Certifying the spin gap of triafulvalene in the Hubbard model

The molecule is C₆H₄, with the SMILES C1=CC1=C1C=C1. Its six carbons, numbered in that order, have one π orbital each, and the seven bonds are 1–2–3–4–5–6, 1–3 and 4–6. The Hamiltonian is H = −t Σ hᵢⱼ + U Σ nᵢ↑nᵢ↓, where hᵢⱼ = Σσ (c†ᵢσ cⱼσ + h.c.) hops along a bond. Here t = 1 and U = 3, so energies are in units of t.

For six π electrons in this finite lattice model, E(S) is the lowest energy with total spin S. Which spin lies lowest, and by how much?

Bounds are rounded outwards (lower ones down, upper ones up, after a tiny safety margin that can shift even round values). Gaps and percentages come from the rounded numbers.

The Hückel levels are −2.414, −1.732, 0.414, 1 (twice) and 1.732, so six free electrons close a shell below a gap of 0.586. The odd ring on atoms 1, 2 and 3 puts the graph outside Lieb's theorem.

S | multiplets | free electrons | E(S) ≤ (numerical eigenvector)
0 | 175 | −7.46 | −4.066
1 | 189 | −6.88 | −3.658
2 | 35 | −4.15 | −2.297
3 | 1 | 0.00 | 0.001

The trial states suggest Δ = E(1) − E(0) ≈ 0.408, but a positive lower bound on Δ needs a lower bound on E(1) above −4.066. We minimize ⟨H⟩ over moments for which ⟨A†B⟩ is a positive semidefinite matrix, and verify the dual solution in interval arithmetic. The sector enters as ⟨A†Z⟩ = 0 for Z = Σnᵢ − 6 and the total Sᶻ − S and S⁺, which annihilate a multiplet's top state. Moments are averaged over the eight permutations of the atoms that preserve H. Rung 0 draws A and B from 1, cᵢσ, nᵢ, nᵢ↑nᵢ↓, cᵢ↑cᵢ↓ and the spins Sᵢ, and each later rung adds a family, all together with adjoints, spin-rotated images and i ↔ j.

rung | added | moments | seconds | E(0) ≥ | E(1) ≥ | Δ ≥ | Δ ≤
0 | – | 36 and 62 | 0.2 | −7.124 | −6.871 | −2.805 | 3.466
1 | nᵢ↓cᵢ↑ on the 6 atoms | 48 and 86 | 0.2 | −4.862 | −4.202 | −0.136 | 1.204
2 | Sᶻᵢcⱼ↑ + S⁻ᵢcⱼ↓ on the 7 bonds | 84 and 165 | 0.4 | −4.158 | −3.858 | 0.208 | 0.500
3 | Sᶻᵢcₖ↑ + S⁻ᵢcₖ↓ on the 4 pairs i, k two bonds apart | 111 and 232 | 0.6 | −4.139 | −3.837 | 0.229 | 0.481
4 | c†c and cc on all 15 pairs (the D, Q and G conditions) | 158 and 343 | 1.6 | −4.113 | −3.736 | 0.330 | 0.455
5 | nᵢcⱼ↑ on the 7 bonds | 201 and 436 | 2.1 | −4.097 | −3.725 | 0.341 | 0.439
6 | c†ⱼ↓cᵢ↑cᵢ↓ on the 7 bonds | 258 and 555 | 3.1 | −4.075 | −3.688 | 0.378 | 0.417
7 | the spin-½ parts of c†cc, one factor per atom, on the 6 connected triples | 373 and 819 | 10 | −4.068 | −3.667 | 0.399 | 0.410

Rung 2 is the first to prove Δ > 0, and the last bracket is 2.7% as wide as the expected gap. For the other spins, rung 1 without the condition on S⁺ gives E(S) ≥ −2.550 for all S ≥ 2. So the ground state is a singlet, and these bounds put every other spin at least 0.399 higher. Here the sectors are small enough for verified Cholesky factorizations of H − E. With the numerical eigenvectors they give −4.0670 ≤ E(0) ≤ −4.0669 and −3.6581 ≤ E(1) ≤ −3.6580, so 0.4088 ≤ Δ ≤ 0.4090. The differences of each rung's two lower bounds, 0.660, 0.300, 0.302, 0.377, 0.372, 0.387 and 0.401 from rung 1 on, are only estimates. At rung 7, a rotation-invariant mixture with only ⟨S²⟩ ≥ 2 has 373 moments and gives E(1) ≥ −3.766, a loss of 0.099. Keeping Sᶻ = 1 but dropping the condition on S⁺ gives −3.668, a loss of 0.001.

Some uncertified moments at rung 7, beside the symmetry-averaged trial states', are:

moment | S = 0, optimum | S = 0, trial | S = 1, optimum | S = 1, trial
⟨Sᶻ₁⟩ | 0.000 | 0.000 | 0.201 | 0.199
⟨Sᶻ₃⟩ | 0.000 | 0.000 | 0.099 | 0.101
⟨h₁₂⟩ | 1.506 | 1.509 | 0.854 | 0.861
⟨h₁₃⟩ | 0.478 | 0.477 | 0.796 | 0.796
⟨h₃₄⟩ | 1.474 | 1.476 | 1.048 | 1.046
electrons per orbital at −1.732 | 1.842 | 1.841 | 1.810 | 1.812
electrons per orbital at 0.414 | 1.714 | 1.718 | 1.003 | 1.006
electrons per orbital at 1.000 | 0.192 | 0.191 | 0.577 | 0.573
electrons per orbital at 1.732 | 0.161 | 0.161 | 0.130 | 0.130

For other values of U the first rungs give these lower bounds on Δ.

U | E(0) ≤ | E(1) ≤ | difference | rung 1 | rung 2 | rung 3 | rung 4 | rung 5 | rung 6 | rung 7
1 | −6.074 | −5.622 | 0.452 | 0.372 | 0.413 | 0.419 | 0.444 | 0.446 | 0.450 | 0.451
2 | −4.952 | −4.535 | 0.417 | 0.110 | 0.292 | 0.308 | 0.379 | 0.387 | 0.405 | 0.413
4 | −3.383 | −2.999 | 0.384 | −0.297 | 0.152 | 0.177 | 0.278 | 0.293 | 0.338 | 0.368
8 | −1.911 | −1.672 | 0.239 | −0.434 | 0.072 | 0.108 | 0.156 | 0.174 | 0.197 | 0.226
16 | −0.988 | −0.864 | 0.124 | −0.273 | 0.051 | 0.069 | 0.091 | 0.098 | 0.103 | 0.117